6 repelling beads joined by 9 springs

Classical beads a to f move in three dimensions. Each of the springs ab, ad, ae, af, bc, bf, cd, de, df has the energy r²/2, and each of the 15 pairs of beads adds 1/r, r being their distance. Springs can cross. Enclose the lowest energy E₀.

Bounds are rounded outwards (lower ones down, upper ones up), the best c down, and energies in other dimensions up. Gaps come from the printed bounds.

For any w > 0, 1/r ≥ m(w) − wr²/2 with m = (3/2)w^(1/3), and equality at w = 1/r³. Giving each pair a weight w leaves Σ m(w) plus a quadratic form in the positions, with the matrix Ω = L − L(w), where L is the springs' graph Laplacian and L(w) that of the weights. So Ω ⪰ 0 proves E₀ ≥ Σ m(w).

Equal weights. The degrees are 4, 3, 2, 4, 2, 3, and det(λ − L) = λ(λ⁵ − 18λ⁴ + 124λ³ − 406λ² + 628λ − 366). Its lowest nonzero root, 1.6072, must cover the eigenvalue 6w of L(w), so w = 0.2678 (rounded down) and E₀ ≥ 14.50.

Paths. There are 9, 6 pairs at graph distances D = 1, 2. Try w = c/D³. By Cauchy–Schwarz a pair's r² is at most D times the sum of r² along a shortest path, so it loads each spring there by c/D², shared equally among such paths. The loads, divided by c, are
cd: 1 + (7/3)/4 = 1.5833
ab: 1 + (11/6)/4 = 1.4583
ae de: 1 + (3/2)/4 = 1.375
bc df: 1 + (4/3)/4 = 1.3333
ad bf: 1 + (5/6)/4 = 1.2083
af: 1 + (1/2)/4 = 1.125
Loads up to 1 keep Ω ⪰ 0, so c ≈ 0.6316. The unrounded c gives m ≈ 1.2870, 0.6435 and E₀ ≥ 15.44. Testing Ω directly allows c = 0.7453, for 16.31.

Free weights. E is convex in the Gram matrix of the beads, so its minimum in 5 dimensions is easy to find, and its unrounded distances give the best w, here rounded down.
pairs | D | r | w | m
ab | 1 | 1.200 | 0.578 | 1.24949
ad | 1 | 0.997 | 1 | 1.50000
ae | 1 | 1.130 | 0.692 | 1.32676
af | 1 | 1.006 | 0.982 | 1.49095
bc | 1 | 1.153 | 0.652 | 1.30069
bf | 1 | 1.055 | 0.852 | 1.42202
cd | 1 | 1.241 | 0.522 | 1.20776
de | 1 | 1.141 | 0.673 | 1.31451
df | 1 | 1.168 | 0.627 | 1.28385
ac | 2 | 1.760 | 0.183 | 0.85161
bd | 2 | 1.421 | 0.348 | 1.05508
be | 2 | 2.196 | 0.0943 | 0.68275
ce | 2 | 2.256 | 0.0871 | 0.66491
cf | 2 | 1.677 | 0.212 | 0.89441
ef | 2 | 1.858 | 0.155 | 0.80575
Ω has the diagonal 0.565, 0.476, 0.344, 0.83, 0.299, 0.172, and exact elimination finds only the positive pivots 0.565, 0.161, 0.006, 0.01, 0.002. So E₀ ≥ 17.0505. Weights of 14 digits (<0.01 s) give 17.059989, and with the best of 150 descents in 3D,
17.059989 ≤ E₀ ≤ 17.059990.

Relative to the upper bound, the gap is 15% with equal weights, 9.5% with paths, 4.4% with the best c and under 0.0001% with free weights. The relaxed optimum spans 3 dimensions (numerically), with Σx² = 3.39, 1.54, 0.514 along its principal axes. The best energies found in 1D (19.6827) and in 2D (17.2539) obey the same bound.